Is the ground state in a magnetic field rotationally symmetric?

(a) A particle in the plane has H = −∇² − BL + B²r²/4 + v, with L its angular momentum, B = 3 and v = 4r⁴ + 1/r. Let E(m) be its lowest energy with L = m. Without a field the ground state has m = 0. Prove or refute that it still has.
(b) As in (a), with B = 10.

Bounds are rounded outwards (lower ones down, upper ones up). Differences and percentages come from the rounded numbers as printed.

(a) For ψ = rᵐe^(imθ)f(r) with m ≥ 0, f is a radial function in 2m + 2 dimensions with V = v + B²r²/4 − mB, and E(−m) = E(m) + 2mB.

For m = 0, V = 4r⁴ + 9r²/4 + 1/r. The state ψ = e^(−a²r²/2) has ⟨rⁿ⁺²⟩/⟨rⁿ⟩ = (n + 2)/(2a²) and ⟨r⟩ = √π/(2a), and kinetic energy a². So ⟨H⟩ = a² + 8/a⁴ + 9/(4a²) + √π·a, which has a minimum near a = 1.54, and a = 3/2 gives E(0) ≤ 9/4 + 128/81 + 1 + 3√π/2 = 1565/324 + 3√π/2 < 7.49.

For m = 1, V = 4r⁴ + 9r²/4 − 3 + 1/r. For real W(r), integrating ‖f′ + Wf‖² by parts gives H = A†A + U, with A = d/dr + W and U = V + div W − W², where div W = W′ + 3W/r (it is enough to treat f that vanish near r = 0). As A†A ≥ 0, E(1) ≥ inf U, and a number lies under U if the difference can be written with no negative term. With W = br² + ar, U = (4 − b²)r⁴ − 2abr³ + (9/4 − a²)r² + 5br + 4a − 3 + 1/r, and inf U is largest near a = 1.70 and b = 1.32. For W = 19r²/15 + 26r/15,
  div W = 19r/3 + 104/15 and W² = 361r⁴/225 + 988r³/225 + 676r²/225
  U = 539r⁴/225 − 988r³/225 − 679r²/900 + 19r/3 + 59/15 + 1/r
  r(U − 339/40) = 539r⁵/225 − 988r⁴/225 − 679r³/900 + 19r²/3 − 109r/24 + 1 = (r − 1)²[(r − 1/2)²(539r/225 + 179/225) + 2(r − 323/600)² + 49/45000] + (363/800)(r − 23/33)² ≥ 0
so E(1) ≥ 339/40 > 8.47.

With the same W, each further unit of m adds 2W/r − B = 38r/15 + 7/15 to U. So the bound holds for every m ≥ 1, and the claim is true here.

Uncertified, the levels for m = 0 to 2 are 7.178, 8.587 and 11.447. The proved E(1) − E(0) ≥ 8.47 − 7.49 = 0.98 is 70% of the numerical difference.

(b) For m = 1, V = 4r⁴ + 25r² − 10 + 1/r. The state f = e^(−a²r²/2) has ⟨rⁿ⁺²⟩/⟨rⁿ⟩ = (n + 4)/(2a²) and ⟨r⟩ = 3√π/(4a), and kinetic energy 2a². So ⟨H⟩ = 2a² + 24/a⁴ + 50/a² − 10 + √π·a/2, which has a minimum near a = 2.28, and a = 7/3 gives E(1) ≤ 98/9 + 1944/2401 + 450/49 − 10 + 7√π/6 < 12.96.

For m = 0, V = 4r⁴ + 25r² + 1/r. For real W(r), integrating ‖ψ′ + Wψ‖² by parts gives H = A†A + U, with A = d/dr + W and U = V + div W − W², where div W = W′ + W/r (it is enough to treat ψ that vanish near r = 0). As A†A ≥ 0, E(0) ≥ inf U, and a number lies under U if the difference can be written with no negative term. With W = br + a, U = 4r⁴ + (25 − b²)r² − 2abr + 2b − a² + (a + 1)/r, and inf U is largest near a = −0.756 and b = 5.93. For W = 47r/8 − 3/4,
  div W = 47/4 − 3/(4r) and W² = 2209r²/64 − 141r/16 + 9/16
  U = 4r⁴ − 609r²/64 + 141r/16 + 179/16 + 1/(4r)
  r(U − 55/4) = 4r⁵ − 609r³/64 + 141r²/16 − 41r/16 + 1/4 = (r − 1/4)²[(r − 2/3)²(4r + 95/24) + (27/8)(r − 22/27)²] + 15r³/64 + 3r²/16 ≥ 0
so E(0) ≥ 55/4 = 13.75.

So the claim is false. Uncertified, the levels for m = 0 to 3 are 14.049, 12.900, 13.261 and 14.099. The proved E(0) − E(1) ≥ 13.75 − 12.96 = 0.79 is 69% of the numerical difference.